Charge transfer with four strictly correlated electrons on 10 sites of a diamond lattice

A finite lattice model has four electrons, at most one per site. With coordinates in units of 1/√3, the sites are A (5,3,0), B (4,2,1), C (3,3,2), D (4,0,3), E (2,2,3), F (0,4,3), G (4,4,3), H (3,1,4), J (1,3,4), K (0,2,5). The Coulomb pair energy 60/r is rounded to w = 60, 37, 31, 26, 24, 21, 18, 18, 15 at squared distances r² = 1, 8/3, 11/3, 16/3, 19/3, 8, 32/3, 35/3, 17. For 0 ≤ x ≤ 0.8 the mean occupations are ρ = A x, B 0.4, C 0.8 − x, D 0.1 + x, E 0.8 − x, F 0.3, G 0.4, H 0.5, J 0.5, K 0.2. A plan is a mixture of configurations (lists of occupied sites) with these means, and V(x) is the least mean repulsion of any plan.

The pair energies are
   B  C  D  E  F  G  H  J  K
A 60 37 24 24 18 31 21 18 15
B    60 37 37 21 37 31 24 18
C       31 60 31 60 37 37 24
D          37 18 26 60 24 21
E             37 37 60 60 37
F                26 24 60 37
G                   31 31 21
H                      37 31
J                         60

Lower bounds. For a potential u on the sites, let c be the least of repulsion minus summed u over the 210 configurations. Averaging over a plan gives V(x) ≥ c + Σ u_i ρ_i(x), a line of slope u_A + u_D − u_C − u_E. Each u below is optimal at the stated x, and a configuration that attains c is in brackets.
1. At x = 0, u = (0, 39, 91, 17, 97, 21, 46, 52, 56, 17) has c = 187 − 199 = −12 (ACHJ) and Σuρ = 249.8 − 171x, so V ≥ 237.8 − 171x.
2. At x = 0.8, u = (16, 41, 25, 34, 31, 0, 8, 38, 19, 0) has c = 187 − 110 = 77 (ABDJ) and Σuρ = 96.3 − 6x, so V ≥ 173.3 − 6x.
3. Lines 1 and 2 cross at x ≈ 0.39, where u = (0, 35, 60, 27, 62, 14, 29, 43, 35, 12) has c = 171 − 122 = 49 (ACDJ) and Σuρ = 171.5 − 95x, so V ≥ 220.5 − 95x.
4. Lines 1 and 3 cross at x ≈ 0.23, where u = (0, 38, 77, 27, 97, 36, 43, 62, 71, 32) has c = 187 − 210 = −23 (ACHJ) and Σuρ = 258 − 147x, so V ≥ 235 − 147x.
5. Lines 2 and 3 cross at x ≈ 0.53, where u = (0, 27, 39, 40, 48, 13, 20, 52, 35, 13) has c = 171 − 114 = 57 (ACDJ) and Σuρ = 142.4 − 47x, so V ≥ 199.4 − 47x.
6. Lines 1 and 4 cross at x ≈ 0.12, where u = (0, 39, 81, 27, 97, 31, 46, 62, 66, 27) has c = 187 − 209 = −22 (ACHJ) and Σuρ = 257.8 − 151x, so V ≥ 235.8 − 151x.
7. Lines 3 and 4 cross at x ≈ 0.28, where u = (0, 37, 64, 27, 82, 31, 31, 50, 63, 27) has c = 187 − 177 = 10 (ACHJ) and Σuρ = 217.9 − 119x, so V ≥ 227.9 − 119x.
8. Lines 3 and 5 cross at x ≈ 0.44, where u = (0, 29, 47, 35, 55, 13, 22, 51, 34, 12) has c = 171 − 116 = 55 (ACDJ) and Σuρ = 154.3 − 67x, so V ≥ 209.3 − 67x.
9. Lines 2 and 5 cross at x ≈ 0.64, where u = (10, 35, 25, 28, 31, 1, 8, 38, 20, 0) has c = 191 − 103 = 88 (ABHJ) and Σuρ = 94.1 − 18x, so V ≥ 182.1 − 18x.
10. Lines 4 and 7 cross at x ≈ 0.25, where u = (0, 37, 66, 27, 86, 33, 33, 52, 67, 29) has c = 187 − 185 = 2 (ACHJ) and Σuρ = 227.5 − 125x, so V ≥ 229.5 − 125x.
11. Lines 3 and 7 cross at x ≈ 0.31, where u = (0, 37, 64, 27, 64, 16, 31, 43, 37, 12) has c = 171 − 128 = 43 (ACDJ) and Σuρ = 179.5 − 101x, so V ≥ 222.5 − 101x.
12. Lines 5 and 8 cross at x ≈ 0.50, where u = (0, 29, 46, 36, 55, 13, 21, 52, 35, 13) has c = 171 − 117 = 54 (ACDJ) and Σuρ = 154.4 − 65x, so V ≥ 208.4 − 65x.
13. Lines 5 and 9 cross at x ≈ 0.60, where u = (0, 26, 38, 39, 46, 13, 20, 51, 34, 12) has c = 171 − 111 = 60 (ACDJ) and Σuρ = 138.3 − 45x, so V ≥ 198.3 − 45x.
14. Lines 2 and 9 cross at x ≈ 0.73, where u = (11, 36, 25, 29, 31, 0, 8, 38, 19, 0) has c = 191 − 104 = 87 (ABHJ) and Σuρ = 93.8 − 16x, so V ≥ 180.8 − 16x.

Upper bounds. At both ends, and wherever the highest line changes, a plan attains it:
x = 0: 0.3 CEFH + 0.2 BCHJ + 0.2 BEGJ + 0.2 CEGK + 0.1 CDEJ costs 0.3·249 + 0.2·226 + 0.2·226 + 0.2·239 + 0.1·249 = 237.8.
Lines 1 and 6, x = 2/20 = 0.1: 0.2 BEGJ + 0.2 CEFH + 0.1 ACHJ + 0.1 BCHJ + 0.1 BEGK + 0.1 CDEF + 0.1 CDEK + 0.1 CGHJ costs 0.2·226 + 0.2·249 + 0.1·187 + 0.1·226 + 0.1·187 + 0.1·214 + 0.1·210 + 0.1·233 = 220.7.
Lines 6 and 4, x = 0.8/4 = 0.2: 0.2 ACHJ + 0.2 BGHJ + 0.2 CDEF + 0.1 BEGJ + 0.1 BEGK + 0.1 CDEK + 0.1 CEFH costs 0.2·187 + 0.2·191 + 0.2·214 + 0.1·226 + 0.1·187 + 0.1·210 + 0.1·249 = 205.6.
Lines 4 and 10, x = 5.5/22 = 0.25: 0.25 ACHJ + 0.25 CDEF + 0.2 BGHJ + 0.15 BEGK + 0.05 BEFH + 0.05 CDEK + 0.05 DEGJ costs 0.25·187 + 0.25·214 + 0.2·191 + 0.15·187 + 0.05·210 + 0.05·210 + 0.05·215 = 198.25.
Lines 10 and 7, x = 1.6/6 = 4/15: 4/15 ACHJ + 0.2 BGHJ + 0.2 CDEF + 2/15 BEGK + 1/15 CDEK + 1/15 DEFG + 1/30 BDEJ + 1/30 BEFH costs (4/15)·187 + 0.2·191 + 0.2·214 + (2/15)·187 + (1/15)·210 + (1/15)·181 + (1/30)·219 + (1/30)·210 = 1177/6.
Lines 7 and 11, x = 5.4/18 = 0.3: 0.3 ACHJ + 0.2 BGHJ + 0.1 BDEF + 0.1 BEGK + 0.1 CDEF + 0.1 CDEK + 0.1 DEFG costs 0.3·187 + 0.2·191 + 0.1·187 + 0.1·187 + 0.1·214 + 0.1·210 + 0.1·181 = 192.2.
Lines 11 and 3, x = 2/6 = 1/3: 0.3 ACHJ + 1/6 BGHJ + 2/15 BDEF + 2/15 CDEK + 2/15 DEFG + 1/15 BEGK + 1/30 ACDJ + 1/30 BFGH costs 0.3·187 + (1/6)·191 + (2/15)·187 + (2/15)·210 + (2/15)·181 + (1/15)·187 + (1/30)·171 + (1/30)·170 = 1133/6.
Lines 3 and 8, x = 11.2/28 = 0.4: 0.3 ACHJ + 0.2 BDEF + 0.2 DEGK + 0.1 ACDJ + 0.1 BFGH + 0.1 BGHJ costs 0.3·187 + 0.2·187 + 0.2·179 + 0.1·171 + 0.1·170 + 0.1·191 = 182.5.
Lines 8 and 12, x = 0.9/2 = 0.45: 0.2 BGHJ + 0.15 ACDJ + 0.15 ACHJ + 0.15 ADEF + 0.1 BDEF + 0.1 BGHK + 0.1 DEGK + 0.05 CDFH costs 0.2·191 + 0.15·171 + 0.15·187 + 0.15·158 + 0.1·187 + 0.1·169 + 0.1·179 + 0.05·201 = 179.15.
Lines 12 and 5, x = 9/18 = 0.5: 0.3 BGHJ + 0.2 ACDJ + 0.2 ADEF + 0.1 ADEK + 0.1 BGHK + 0.1 CDFH costs 0.3·191 + 0.2·171 + 0.2·158 + 0.1·158 + 0.1·169 + 0.1·201 = 175.9.
Lines 5 and 13, x = 1.1/2 = 0.55: 0.25 ADEF + 0.2 ACDJ + 0.2 BGHK + 0.15 BGHJ + 0.1 ADHJ + 0.05 BDGJ + 0.05 CDFH costs 0.25·158 + 0.2·171 + 0.2·169 + 0.15·191 + 0.1·184 + 0.05·179 + 0.05·201 = 173.55.
Lines 13 and 9, x = 16.2/27 = 0.6: 0.2 ACDJ + 0.2 ADEF + 0.2 ADHJ + 0.2 BGHK + 0.1 BDGJ + 0.1 BFGH costs 0.2·171 + 0.2·158 + 0.2·184 + 0.2·169 + 0.1·179 + 0.1·170 = 171.3.
Lines 9 and 14, x = 1.3/2 = 0.65: 0.2 BGHK + 0.15 ACDJ + 0.15 ADEF + 0.15 ADFH + 0.15 BDGJ + 0.1 ADHJ + 0.05 ABHJ + 0.05 ADGJ costs 0.2·169 + 0.15·171 + 0.15·158 + 0.15·165 + 0.15·179 + 0.1·184 + 0.05·191 + 0.05·154 = 170.4.
Lines 14 and 2, x = 7.5/10 = 0.75: 0.3 ADFH + 0.15 ABHJ + 0.15 ADGJ + 0.15 BDGJ + 0.1 BDGK + 0.05 ACDK + 0.05 ADEK + 0.05 ADHJ costs 0.3·165 + 0.15·191 + 0.15·154 + 0.15·179 + 0.1·160 + 0.05·152 + 0.05·158 + 0.05·184 = 168.8.
x = 0.8: 0.3 ADFH + 0.2 ADGJ + 0.2 BDGK + 0.1 ABDJ + 0.1 ABHJ + 0.1 ADHJ costs 0.3·165 + 0.2·154 + 0.2·160 + 0.1·187 + 0.1·191 + 0.1·184 = 168.5.
Mixing neighbouring plans attains it in between, so V is exact throughout. Its greatest sag below its end-to-end chord is 20.65, and relative to that the largest gap was 60% with 2 lines, 21% with 3 or 4, 5.6% with 5 to 8 and 0.81% with 9 to 13.

At a kink two potentials are optimal, so their difference stops a combination of counts n from fluctuating:
x | slope | in every optimal plan
0.1 | −171 → −151 | 2n(C) + n(ABEG) = 3
0.2 | −151 → −147 | 5n(FJK) − n(B) − 3n(G) − 4n(C) = 1, and also n(BC) = 1
0.25 | −147 → −125 | 11n(AD) + 10n(B) + 8n(FK) + 7n(J) + n(GH) = 19, and also n(ABD) = 1
4/15 | −125 → −119 | n(ABD) − n(EJ) = 0
0.3 | −119 → −101 | 26n(J) + 18n(E) + 15n(FK) + 7n(H) = 33, and also n(EH) = 1
1/3 | −101 → −95 | n(ADHK) − n(C) = 1
0.4 | −95 → −67 | 15n(DH) + 7n(AK) + 6n(FJ) + n(B) − 6n(C) = 22, and also n(DH) = 1
0.45 | −67 → −65 | n(DHJK) − n(CG) = 1
0.5 | −65 → −47 | 4n(D) − n(G) − 2n(B) − 7n(CE) = −3, and also n(BD) = 1
0.55 | −47 → −45 | n(AFG) − n(E) = 1
0.6 | −45 → −18 | 22n(A) + 21n(B) + n(D) − n(CH) − 2n(J) − 3n(E) = 20, and also n(AB) = 1
0.65 | −18 → −16 | n(ABD) − n(FJ) = 1
0.75 | −16 → −6 | n(ABD) = 2
For any bias b between −95 and −67, V(x) − bx is least at x = 0.4.